Temple's bound by hand for the lowest S level of charges −2, −1, +5 with masses 1, 3, 20

Particles 1, 2 and 3 have charges −2, −1, +5 and masses 1, 3, 20, and move in continuous space. With ħ = 1,
H = p₁²/2 + p₂²/6 + p₃²/40 − 10/r₁ − 5/r₂ + 2/r₁₂,
where r₁ and r₂ are measured from particle 3 and p₃ = −p₁ − p₂.
The S sector has L = 0 and even parity. Its continuum starts at E∞ = −47.61904761…, the 1s energy of the pair (1, 3), whose reduced mass is about 0.9524. Enclose its lowest level E₁ with a single exponential, relative to the binding energy B = E∞ − E₁.

Bounds are rounded outwards (lower ones down, upper ones up). Gaps and the final percentages come from the printed numbers.

Removing the recoil. Particle 3's kinetic energy and a share of particle 1's attraction form a hydrogenic problem, so p₃²/40 − 0.476/r₁ ≥ −20 × 0.476²/2. That leaves an atom with a fixed centre:
H ≥ H′ = p₁²/2 + p₂²/6 − 9.524/r₁ − 5/r₂ + 2/r₁₂ − 2.2657…

The next level. Removing the positive term 2/r₁₂ lowers the first levels to −85.119… (1s1s), −56.994… (1s2s) and −51.785… (1s3s). On 1s1s and 1s2s, r₁₂ has the matrix D ≈ [0.1915, −0.02528; −0.02528, 0.4336], and by Cauchy–Schwarz 1/r₁₂ is at least the operator that is D⁻¹ on them and 0 elsewhere (Bazley's projection). Adding 2D⁻¹ to their energies gives [−74.594, 0.614; 0.614, −52.346], with eigenvalues −74.61 and −52.33. 1s3s and the higher states stay put, so, rounding down, E₂ ≥ −52.4. With no level in between, (H − E₁)(H + 52.4) ≥ 0, which is Temple's E₁ ≥ ⟨H⟩ − σ²/(−52.4 − ⟨H⟩) for a state with ⟨H⟩ < −52.4 and variance σ².

An uncorrelated function. Take φ = exp(−9r₁ − 12.5r₂), with θᵢ the angle at particle i:
Hφ/φ ≈ −72.4729 − 0.55/r₁ − 5/(24r₂) + 2/r₁₂ − 5.625 cos θ₃.
Here ⟨1/r₁⟩ = 9, ⟨1/r₂⟩ = 12.5, ⟨1/r₁₂⟩ ≈ 6.506 and ⟨cos θ₃⟩ = 0, so ⟨H⟩ ≈ −72.4729 − 4.9500 − 2.6042 + 13.0120 = −67.0151, which rounds up to −67.015. Also ⟨1/r₁₂²⟩ ≈ 72.62, ⟨1/r₁²⟩ = 162, ⟨1/(r₁r₁₂)⟩ = 137700/1849, ⟨1/r₂²⟩ = 312.5, ⟨1/(r₂r₁₂)⟩ = 343125/3698, ⟨cos² θ₃⟩ = 1/3 and ⟨cos θ₃/r₁₂⟩ ≈ 1.273. The covariances of 1/r₁, 1/r₂, 1/r₁₂ and cos θ₃ are
[81.00, 0, 15.92, 0; 0, 156.3, 11.46, 0; 15.92, 11.46, 30.29, 1.273; 0, 0, 1.273, 0.3333].
Weighted by the coefficients in Hφ/φ, the diagonal gives 24.5 + 6.8 + 121.2 + 10.5 and the cross terms −73.2, so σ² ≈ 89.8. Subtracting 89.8/14.615 gives −73.16 ≤ E₁ ≤ −67.015.

A correlated function. Take φ = exp(−9.5r₁ − 13r₂ + 0.85r₁₂):
Hφ/φ ≈ −80.2546 − 0.025/r₁ − 1/(60r₂) + 13/(15r₁₂) + 8.075 cos θ₁ + (221/60) cos θ₂ − 6.175 cos θ₃.
Here ⟨1/r₁⟩ ≈ 8.8694, ⟨1/r₂⟩ ≈ 12.539, ⟨1/r₁₂⟩ ≈ 6.1975, ⟨cos θ₁⟩ ≈ 0.74185, ⟨cos θ₂⟩ ≈ 0.54212 and ⟨cos θ₃⟩ ≈ −0.048505, so ⟨H⟩ ≈ −80.2546 − 0.2217 − 0.2090 + 5.3712 + 5.9904 + 1.9968 + 0.2995 = −67.0274, which rounds up to −67.027. The covariances of 1/r₁, 1/r₂, 1/r₁₂, cos θ₁, cos θ₂ and cos θ₃ are
[80.926, −1.0203, 15.604, −1.3291, 1.2003, 0.086904; −1.0203, 160.27, 11.403, 1.2003, −1.7901, 0.16016; 15.604, 11.403, 26.727, −0.61486, −0.44932, 1.2003; −1.3291, 1.2003, −0.61486, 0.13476, −0.047297, −0.10224; 1.2003, −1.7901, −0.44932, −0.047297, 0.23130, −0.18843; 0.086904, 0.16016, 1.2003, −0.10224, −0.18843, 0.32891].
Weighted by the coefficients in Hφ/φ, the diagonal gives 0.05 + 0.04 + 20.07 + 8.79 + 3.14 + 12.54 and the cross terms −9.10, so σ² ≈ 35.53. Subtracting 35.53/14.627 gives −69.457 ≤ E₁ ≤ −67.027.

For scale, a separate calculation with 91 Hylleraas terms gives −67.34652 ≤ E₁ ≤ −67.34632, whose upper end gives B ≈ 19.7. These are several choices of exp(−αr₁ − βr₂ + γr₁₂), some tuned on a coarse grid:
choice | α, β, γ | E₁ ≤ | σ² | E₁ ≥ | gap/B
hydrogenic | 9.5238…, 13.0434…, 0 | −66.533 | 113.6 | −74.58 | 0.41
tuned for ⟨H⟩ at γ = 0 | 8.5, 12, 0 | −67.102 | 121.42 | −75.37 | 0.42
tuned for Temple at γ = 0 | 9, 12.5, 0 | −67.015 | 89.8 | −73.16 | 0.31
tuned for ⟨H⟩ | 9, 12, 0.4 | −67.1817 | 59.93 | −71.237 | 0.21
tuned for Temple | 9.5, 13, 0.85 | −67.027 | 35.53 | −69.457 | 0.12
exact cusps | 9.5238…, 13.0434…, 1.5 | −66.701 | 71.91 | −71.730 | 0.26

One more term, ψ = (1 + t f) exp(−9.5r₁ − 13r₂ + 0.85r₁₂), with t chosen for the lower bound:
f | t | E₁ ≤ | σ² | E₁ ≥ | gap/B
r₁₂² | −0.83 | −66.945 | 31.34 | −69.100 | 0.11
r₁r₂ cos θ₃ | 3.7 | −67.187 | 16.34 | −68.293 | 0.056
(r₁ − r₂)² | 0.34 | −67.047 | 34.32 | −69.391 | 0.12
r₂² | 4.5 | −67.080 | 31.29 | −69.212 | 0.11
The table leaves out f = r₁₂, r₁r₂, r₁, r₂ and (r₁₂ − r₂), each of which removes under 3% of the lower bound's error. For f = r₁r₂ cos θ₃, in Lehmann's form, E₁ ≥ −52.4 + ‖(H + 52.4)ψ‖²/⟨ψ|H + 52.4|ψ⟩ ≈ −52.4 − (249.49 − 8.1845t + 1.0370t²)/(14.627 + 0.067306t − 0.013857t²), which at t = 3.7 is at least −68.293.

Measured from −67.34632, that function's upper bound is 0.81% of B higher and its lower bound 4.8% lower, against 90% without repulsion. Bazley's small matrix itself gives E₁ ≥ −74.7, which is 37% lower.